Three bosons on a ring with a barrier

Three bosons (ħ = m = 1) move in the continuum on a ring of circumference 6, with −3 ≤ x ≤ 3, in the potential v(x) = 0.2χ[−0.5, 0.5], where χ is 1 on its interval and 0 elsewhere. They have the softened dipolar repulsion w(r) = 0.5/(r² + 1)^(3/2) along the chord r = (6/π)|sin(πΔx/6)|. E is the lowest level without flux. What does a flux Φ of half a quantum do?

Bounds, including those on w and one-particle levels, are rounded outwards (lower ones down, upper ones up). Tabulated gaps come from the printed numbers.

The lowest one-particle levels are:
Φ | orbital | free wavenumber | energy to first order in v | certified at least
0 | 1 | 0 | 0 + 0.033 | 0.029
0 | 2, 3 | ±(1/3)π | 0.548 + 0.033 ± 0.028 | 0.553, 0.610
½ | 1, 2 | ±(1/6)π | 0.137 + 0.033 ± 0.032 | 0.138, 0.198
Dropping w gives E ≥ 3 × 0.029 = 0.087, and w ≥ w(6/π) ≥ 0.049 for each of three pairs raises that to 0.234.

A preliminary trial state gives E ≤ 0.58. Bazley's inequality w ≥ P[P(w + c)⁻¹P]⁻¹P − c holds for any projection P and shift c > 0. If P keeps the orbital products with energy under the cutoff 0.58 + 3c, all others stay at or above 0.58, and a finite matrix gives the bound. Projected singly, the pairs in the orbitals (1,1,1), even or odd under exchange, would trade means for harmonic means:
pair | number | ⟨w⟩ | 1/⟨1/(w + 0.2)⟩ − 0.2
(1,1) even | 3 | 0.178 | 0.135
First order is about 0.087 + 3 × 0.178 ≈ 0.621. The cutoff 1.18 keeps four states and gives 0.525. The best trial state's main configurations in the first eight orbitals have these uncertified weights.
orbitals | energy | in that matrix's lowest state | in the best trial state
(1,1,1) | 3 × 0.029 = 0.087 | 0.9853 | 0.9697
(1,2,2) | 0.029 + 2 × 0.553 = 1.135 | 0.0115 | 0.0150
(1,3,3) | 0.029 + 2 × 0.610 = 1.249 | left out | 0.0113
(1,1,3) | 2 × 0.029 + 0.610 = 0.668 | 0.0032 | 0.0034
all others | – | under 0.0005 | 0.0006

Rayleigh–Ritz gives upper bounds, and gaps are relative to w's effect, 0.491.
c | cutoff | states | lower | upper | gap | time
0.2 | 1.18 | 4 | 0.525 | 0.597 | 15% | 40 ms
0.7 | 2.68 | 12 | 0.5709 | 0.5808 | 2.0% | 40 ms
2 | 6.58 | 43 | 0.57798 | 0.57864 | 0.13% | 40 ms
5 | 15.58 | 138 | 0.578459 | 0.578500 | 0.0084% | 50 ms
10 | 30.58 | 356 | 0.5784871 | 0.5784889 | 0.00037% | 0.11 s
At the fixed cutoff 15.58, c = 0.25 gives 0.578082, c = 2.5 gives 0.578424, c = 5 gives 0.578459 and c = 5.5 gives only the omitted states' 15.58 − 3 × 5.5 = −0.92. Altogether 0.5784871 ≤ E ≤ 0.5784889. Even without w, the enclosures of the orbital energies would leave a gap of 1.1×10⁻⁶.

The same method encloses the other state.
state | bound without w | main orbitals and weight | lower | upper | minus E
lowest level at Φ = ½ | 0.414 | (1,1,1), 58% | 0.9699630 | 0.9699647 | [0.3914741, 0.3914776]
The flux raises the ground state by between 0.3914741 and 0.3914776.

Other repulsions give:
w | ground state at Φ = 0 | at Φ = ½ | shift
0.05/(r² + 1)^(3/2) | [0.14007, 0.14009] | [0.48106, 0.48107] | [0.34097, 0.34100]
0.125/(r² + 1)^(3/2) | [0.21744, 0.21745] | [0.57463, 0.57465] | [0.35718, 0.35721]
0.25/(r² + 1)^(3/2) | [0.34214, 0.34216] | [0.71796, 0.71797] | [0.37580, 0.37583]
0.75/(r² + 1)^(3/2) | [0.80138, 0.80140] | [1.19757, 1.19758] | [0.39617, 0.39620]